Weighted cluster bounds for the t–J model on the chain at n = 5/8

Spin-½ electrons move on an infinite one-dimensional lattice, and the operators c are projected so that no site is doubly occupied. The bonds are j–(j+1). Each site has two bonds.

  H = Σ_bonds [−t T_ij + J(S_i·S_j − (1/4) n_i n_j)],

with T_ij = Σ_σ (c†_iσ c_jσ + h.c.), n_i = n_i↑ + n_i↓ and S_i the spin at i. Here t = 1 and J = 0.3. There are n = 5/8 electrons per site, and e is the ground-state energy per site. How well do clusters of 2 to 10 sites bound e from below?

Bounds are rounded outwards (lower ones down, upper ones up). Unless stated otherwise, gaps and percentages come from the printed numbers.

Single bonds. First write H as a sum of two-site operators h.
  1 per cell: h = −T_12 + 0.3 S_1·S_2 − 0.075 n_1 n_2. With N = 0 to 2 electrons the lowest levels are 0, −1 and −0.3.
A bond holds N = 5/4 on average, and the cheapest mixture has N = 1 and 2, with weights 3/4 and 1/4, so e ≥ 3/4 × (−1) + 1/4 × (−0.3) = −0.8250.

Upper bounds come from trial states. Uncorrelated sites, filled at random, have energy −15/512. A Fermi sea with one fixed spin direction on each site (a net spin of 0.31 per site) gives e ≤ −0.58815. Matrix-product states of bond dimension 16, 40 and 100 give e ≤ −0.65155, −0.65279 and −0.65301. A gap is the distance from a lower bound to −0.65301, relative to the energy −15/512 + 0.65301 ≈ 0.62371 gained over the uncorrelated sites.

Anderson's clusters. Averaging a ground state over the lattice's symmetries keeps its energy and gives equivalent terms equal means. So if a cluster operator h has the same total coefficient, for each type of term, as one cell of H − μ Σ n_i, then e − 0.625μ = ⟨h⟩, which is at least the lowest level λ of h over all sectors of particle number and Sᶻ. Each bound has its own best μ, and a cluster's means refer to a mixture of the lowest states of h with the right density. The table gives the lower bound on e when each total is shared equally, and when the shares are optimized.
row | sites | bonds | largest sector | equal weights | optimized | gap | seconds
(a) | 0 1 2 | 2 | 6 | −0.77621 | −0.76709 | 18% | <0.1
(b) | 0 1 2 3 | 3 | 12 | −0.70800 | −0.69958 | 7.5% | <0.1
(c) | 0 1 2 3 4 | 4 | 30 | −0.71272 | −0.69042 | 6.0% | 0.1
(d) | 0 1 2 3 4 5 | 5 | 90 | −0.69752 | −0.67868 | 4.1% | 0.2
(e) | 0 1 2 3 4 5 6 | 6 | 210 | −0.68811 | −0.67121 | 2.9% | 0.3
(f) | 0 1 2 3 4 5 6 7 | 7 | 560 | −0.69187 | −0.66960 | 2.7% | 0.8
(g) | 0 1 2 3 4 5 6 7 8 | 8 | 1680 | −0.68065 | −0.66443 | 1.8% | 1
(h) | 0 1 2 3 4 5 6 7 8 9 | 9 | 4200 | −0.67946 | −0.66287 | 1.6% | 6
With equal weights (c) and (f) each lose to some smaller cluster. Optimized, (d) with 6 sites beats every equal-weight row.

Number the sites as listed, from 1. Row (a) has bonds 12 23. Its optimized weights, at μ = −0.04, round to
  h = −(T_12 + T_23)/2 + 0.3(S_1·S_2 + S_2·S_3)/2 − 0.075(n_1 n_2 + n_2 n_3)/2 + 0.18(n_1 + n_3)/2 − 0.14 n_2.
With 0, 1, 2, … electrons the lowest levels are about 0.00, −0.741, −0.742, −0.19. The proved minimum gives e ≥ −0.74219 − 0.04 × 0.625 = −0.76719. A separate certificate, not shown, has less rounded coefficients, and its own minimum over all particle numbers gives −0.76709.

Row (c) has bonds 12 23 34 45. Its optimized weights, at μ = 0.67, round to
  h = −0.31(T_12 + T_45)/2 − 0.69(T_23 + T_34)/2 + 0.1(S_1·S_2 + S_4·S_5)/2 + 0.2(S_2·S_3 + S_3·S_4)/2 − 0.055(n_1 n_2 + n_4 n_5)/2 − 0.02(n_2 n_3 + n_3 n_4)/2 − 0.1(n_1 + n_5)/2 − 0.33(n_2 + n_4)/2 − 0.24 n_3.
The levels are about 0.00, −0.71, −1.02, −1.109, −1.110, −0.89. The proved minimum gives e ≥ −1.11026 + 0.67 × 0.625 = −0.69151. A separate certificate with less rounded coefficients gives −0.69042.

Row (d) has bonds 12 23 34 45 56. Its optimized weights, at μ = 0.37, round to
  h = −0.21(T_12 + T_56)/2 − 0.48(T_23 + T_45)/2 − 0.31 T_34 + 0.05(S_1·S_2 + S_5·S_6)/2 + 0.15(S_2·S_3 + S_4·S_5)/2 + 0.1 S_3·S_4 − 0.03(n_1 n_2 + n_5 n_6)/2 − 0.025(n_2 n_3 + n_4 n_5)/2 − 0.02 n_3 n_4 − 0.13(n_2 + n_5)/2 − 0.24(n_3 + n_4)/2.
The levels are about 0.00, −0.55, −0.82, −0.909, −0.910, −0.83, −0.59. The proved minimum gives e ≥ −0.91045 + 0.37 × 0.625 = −0.67920. A separate certificate with less rounded coefficients gives −0.67868.

Row (g) has bonds 12 23 34 45 56 67 78 89. In its certificate, at μ = 0.437, h is the sum over rows of the coefficient times the average of the operators.
operators | equal share | mean at equal shares (uncertified) | optimized coefficient, rounded
T_ij, total −1:
  T_12, T_89 | 1/4 | 0.70 | −0.078
  T_23, T_78 | 1/4 | 0.60 | −0.199
  T_34, T_67 | 1/4 | 0.55 | −0.324
  T_45, T_56 | 1/4 | 0.61 | −0.399
S_i·S_j, total 0.3:
  S_1·S_2, S_8·S_9 | 1/4 | −0.18 | 0.017
  S_2·S_3, S_7·S_8 | 1/4 | −0.16 | 0.057
  S_3·S_4, S_6·S_7 | 1/4 | −0.11 | 0.1
  S_4·S_5, S_5·S_6 | 1/4 | −0.15 | 0.126
n_i n_j, total −0.075:
  n_1 n_2, n_8 n_9 | 1/4 | 0.27 | −0.011
  n_2 n_3, n_7 n_8 | 1/4 | 0.28 | −0.016
  n_3 n_4, n_6 n_7 | 1/4 | 0.32 | −0.022
  n_4 n_5, n_5 n_6 | 1/4 | 0.29 | −0.026
n_i, total −0.437:
  n_1, n_9 | 2/9 | 0.68 | −0.006
  n_2, n_8 | 2/9 | 0.57 | −0.056
  n_3, n_7 | 2/9 | 0.64 | −0.116
  n_4, n_6 | 2/9 | 0.61 | −0.166
  n_5 | 1/9 | 0.61 | −0.093
The levels are about 0.00, −0.41, −0.68, −0.83, −0.911, −0.937, −0.938, −0.909, −0.83, −0.65. The proved minimum gives e ≥ −0.93760 + 0.437 × 0.625 ≥ −0.66448. A separate certificate with less rounded coefficients gives −0.66443. Equal weights let ⟨T_12⟩ exceed ⟨T_34⟩ by 0.15, and the optimum brings both to about 0.60.

Reweighting (g) gains 0.01622, or 59% of its gap at equal weights. By the unrounded bounds of separate runs, reweighting only T_ij gives 22% of that gain, only n_i gives 14%, only S_i·S_j gives 5% and only n_i n_j gives 4%. Reweighting all but T_ij gives 71%, all but n_i gives 93%, all but S_i·S_j gives 84% and all but n_i n_j gives over 99%.

The gap 0.01142 of (g) splits among the terms of H by the difference of their uncertified means:
term | coefficient per site | mean in the bound | in the best trial state | part of the gap
T_ij | −1 | 0.59648 | 0.58654 | 0.0099
S_i·S_j | 0.3 | −0.15018 | −0.14453 | 0.0017
n_i n_j | −0.075 | 0.30521 | 0.30817 | −0.0002

Result: −0.66287 ≤ e ≤ −0.65301, a gap of 1.6%. The lower bound comes from row (h), by a separate certificate that is not shown. The best mean-field energy found, −0.58815, is too high by 0.06486 to 0.07472.